Rydberg blockade on a 15-site patch of the triangular lattice, at detuning Δ = 2

15 atoms sit on a triangular grid of spacing 1 (dots are empty):
   1   .   2   .
 3   4   5   6
   7   8   9  10
 .  11  12  13
   .  14  15   .
A radius of 1.3 blockades 30 pairs. No such pair may be doubly excited. In units of half the Rabi frequency, H = −Σ σˣᵢ − Δk on the allowed configurations, where k counts excited atoms and Δ = 2. Bound the lowest energy E₀.

Bounds, including those on Hψ/ψ, ⟨k⟩ and the cliques' levels, are rounded outwards (lower ones down, upper ones up). Widths come from the printed bounds.

Keeping the blockade only inside the cliques {1,3,4}, {2,5,6}, {7,8,11}, {9,10,13}, {12,14,15} enlarges the space, which can only lower the energy. Each clique is then a superatom whose drive grows as √size, with lowest level −(2 + √(4 + 4×3))/2 = −3, so E₀ ≥ −5×3 = −15.

Off-diagonal elements are ≤ 0, so E₀ ≥ min Hψ/ψ for any ψ > 0 (Barta). The N(k) configurations with k excitations leave at most F(k) atoms free to be excited. Take ψ = 1ᵏ. Then Hψ/ψ (last column) is lowest for an excited set that leaves the most free:
k | N | such a set | its free atoms | F | −k − 2k − F ≥
0 | 1 | {} | {1…15} | 15 | −15
1 | 15 | {1} | {2,5…15} | 12 | −15
2 | 75 | {1,2} | {7…15} | 9 | −15
3 | 152 | {1,2,7} | {9,10,12,13,14,15} | 6 | −15
4 | 118 | {1,2,7,10} | {12,14,15} | 3 | −15
5 | 27 | {1,2,7,9,14} | {} | 0 | −15
So this ψ gives E₀ ≥ −15.00. From above, ψ = 1.4ᵏ weights the rows by N×1.96ᵏ ≈ 1, 29.4, 288, 1144, 1741, 781. The unrounded weights give ⟨k⟩ ≥ 3.741, so E₀ ≤ −(2 + 2/1.4)⟨k⟩ ≤ −12.82.

Now let ψ be any function of k. Barta gives E₀ ≥ −15 if every ratio r(k) = ψ(k+1)/ψ(k) has F(k)r(k) ≤ 15 − 2k − k/r(k−1). Rounding each down:
  r(0) = 15/15 → 1
  r(1) = (15 − 2 − 1/1)/12 → 1
  r(2) = (15 − 4 − 2/1)/9 → 1
  r(3) = (15 − 6 − 3/1)/6 → 1
  r(4) = (15 − 8 − 4/1)/3 → 1
and finally 15 − 10 − 5/1 ≈ 0 ≥ 0. This is a tridiagonal eigenproblem with squared off-diagonals (k+1)F(k) = 15, 24, 27, 24, 15. Rayleigh's upper bound replaces F(k) by its mean (k+1)N(k+1)/N(k), giving 15, 2²×75/15 ≈ 20.0, 3²×152/75 ≈ 18.2, 4²×118/152 ≈ 12.4, 5²×27/118 ≈ 5.72.

Barta's and Rayleigh's bounds, each optimized separately, with parameters counted after symmetry and widths relative to the 3.4963 that driving provably gains below −10:
  ψ(k), from the two tridiagonal eigenvalues (5 parameters): [−15.0000, −12.9018], 60%
  a factor per excited atom (15 parameters): [−15.0000, −13.3711], 47%
  × a function of k (19 parameters): [−14.6937, −13.3797], 38%
  × a factor per free atom (32 parameters, 0.1 s): [−13.8792, −13.4795], 11%
  × pair factors at distance 2 in the blockade graph (61 parameters, 0.4 s): [−13.7708, −13.4830], 8.2%
  eigenvector (all 388 configurations): [−13.4964, −13.4963]

Elsewhere ψ(k) gives [−3.23, −3.01] at Δ = −4, [−8.67, −7.26] at Δ = 0 and [−100.75, −100.28] at Δ = 20. For large Δ the ends approach −5Δ − 15/Δ and −5Δ − 5.72/Δ.